Three quarks of masses 3/2, 3/2 and 8 with linear forces alone

In the 3D continuum (ħ = 1), with no exchange symmetry imposed, H = p₁²/3 + p₂²/3 + p₃²/16 + Σ rᵢⱼ. Bound the lowest energy E at zero total momentum.

Final and intermediate bounds are rounded outwards (lower ones down, upper ones up), with their coefficients rounded in the safe direction. Gaps come from the printed numbers.

1. Sharing the kinetic energy. Each of these momenta is conjugate to its pair's separation, and is squared using p₁ + p₂ + p₃ = 0:
k₁₂ = p₁/2 − p₂/2, k₁₂² = p₁²/2 + p₂²/2 − p₃²/4
k₁₃ = 2p₁/3 − p₃/3, k₁₃² = 2p₁²/3 − 2p₂²/9 + p₃²/3
k₂₃ = 2p₂/3 − p₃/3, k₂₃² = −2p₁²/9 + 2p₂²/3 + p₃²/3
The kinetic energy is at least 7k₁₂²/16 + 33k₁₃²/128 + 33k₂₃²/128, term by term:
p₁²: (1/2)(7/16) + (2/3)(33/128) − (2/9)(33/128) = 1/3
p₂²: (1/2)(7/16) − (2/9)(33/128) + (2/3)(33/128) = 1/3
p₃²: −(1/4)(7/16) + (1/3)(33/128) + (1/3)(33/128) = 1/16

2. The pairs. H is at least the sum of three pair Hamiltonians, each its ak² plus its potential. If φu > 0 and Q = r(h − ε)(φu)/φ ≥ 0, then h ≥ ε, by Barta's inequality. The polynomial u is the series solution of Q = 0, cut off and rounded down.
As 7/16 ≥ 1/2.29, pair 12 is at least h/2.29, with h = −∇² + 2.29r.
ε = 3.95, φ = exp(−2.5r): Q = −ru″ − (2 − 5r)u′ + (5 − 10.2r + 2.29r²)u.
Then u = 1 + 2.5r + 2.466r² + 1.148r³ gives Q ≥ 0.004r + 0.004r² + 3.5318r³ − 6.0625r⁴ + 2.6289r⁵ ≥ 0, as 6.0625² ≤ 4·3.5318·2.6289.
As 33/128 ≥ 1/3.88, pairs 13 and 23 are each at least h/3.88, with h = −∇² + 3.88r.
ε = 5.61, φ = exp(−3r): Q = −ru″ − (2 − 6r)u′ + (6 − 14.61r + 3.88r²)u.
Then u = 1 + 3r + 3.56r² + 2.01r³ gives Q ≥ 0.03r + 0.01r² + 7.868r³ − 15.56r⁴ + 7.798r⁵ ≥ 0, as 15.56² ≤ 4·7.868·7.798.
So E ≥ 3.95/2.29 + 5.61/3.88 + 5.61/3.88 ≥ 4.616.

3. A Gaussian. Take ψ = exp(−(r₁₂² + 2r₁₃² + 2r₂₃²)/2), and read its coefficients as conductances, with Laplacian
L = [3, −1, −2; −1, 3, −2; −2, −2, 4].
With node 3 grounded, its inverse is [3, 1; 1, 3]/8.
The resistances Rᵢⱼ are 4 (12), 3 (13) and 3 (23), over 8. Each component of rᵢⱼ has the variance Rᵢⱼ/2, so ⟨r⟩ = 2√(R/π) and ⟨1/r⟩ = 2/√(πR), while ⟨pᵢ²⟩ = 3Lᵢᵢ/2. The kinetic energy is (3/4)(3/(3/2) + 3/(3/2) + 4/8) = 27/8, and Σ⟨r⟩ = 2(√4 + √3 + √3)/√(8π) ≤ 2.1799.

4. The upper bound. Stretching that state by t gives ⟨H⟩ ≤ 27/(8t²) + 2.1799t. At t = 1.46, E ≤ 4.766.

Result: 4.616 ≤ E ≤ 4.766. The gap is 9.5% of the trial state's kinetic energy, (27/8)/1.46² ≈ 1.58. Exact pair levels, which guided each ε, would give 4.750, and a basis of Gaussians gives 4.755 (both uncertified).

Second case. With no exchange symmetry imposed, H = p₁²/3 + p₂²/3 + p₃²/16 + Σ (rᵢⱼ − 1/(10rᵢⱼ)).

1. Sharing the kinetic energy. As in the last case.

2. The pairs.
As 7/16 ≥ 1/2.29, pair 12 is at least h/2.29, with h = −∇² − 0.229/r + 2.29r.
ε = 3.69, φ = exp(−2.6r): Q = −ru″ − (2 − 5.2r)u′ + (4.971 − 10.45r + 2.29r²)u.
Then u = 1 + 2.48r + 2.46r² + 1.18r³ gives Q ≥ 0.011 + 0.01408r + 0.02666r² + 4.245r³ − 6.698r⁴ + 2.702r⁵ ≥ 0, as 6.698² ≤ 4·4.245·2.702.
As 33/128 ≥ 1/3.88, pairs 13 and 23 are each at least h/3.88, with h = −∇² − 0.388/r + 3.88r.
ε = 5.09, φ = exp(−3.1r): Q = −ru″ − (2 − 6.2r)u′ + (5.812 − 14.7r + 3.88r²)u.
Then u = 1 + 2.90r + 3.35r² + 1.85r³ gives Q ≥ 0.012 + 0.0348r + 0.0602r² + 7.169r³ − 14.20r⁴ + 7.178r⁵ ≥ 0, as 14.20² ≤ 4·7.169·7.178.
So E ≥ 3.69/2.29 + 5.09/3.88 + 5.09/3.88 ≥ 4.235.

3. A Gaussian. Take ψ = exp(−(r₁₂² + 2r₁₃² + 2r₂₃²)/2), and read its coefficients as conductances, with Laplacian
L = [3, −1, −2; −1, 3, −2; −2, −2, 4].
With node 3 grounded, its inverse is [3, 1; 1, 3]/8.
The resistances Rᵢⱼ are 4 (12), 3 (13) and 3 (23), over 8. The kinetic energy is (3/4)(3/(3/2) + 3/(3/2) + 4/8) = 27/8, Σ⟨1/r⟩ = 2√(8/π)·(1/√4 + 1/√3 + 1/√3) ≥ 5.2810, and Σ⟨r⟩ = 2(√4 + √3 + √3)/√(8π) ≤ 2.1799.

4. The upper bound. Stretching that state by t gives ⟨H⟩ ≤ 27/(8t²) + 2.1799t − 0.5281/t. At t = 1.4, E ≤ 4.397.

Result: 4.235 ≤ E ≤ 4.397. The gap is 9.4% of the trial state's kinetic energy, (27/8)/1.4² ≈ 1.72. Exact pair levels would give 4.368, and a basis of Gaussians gives 4.378 (both uncertified).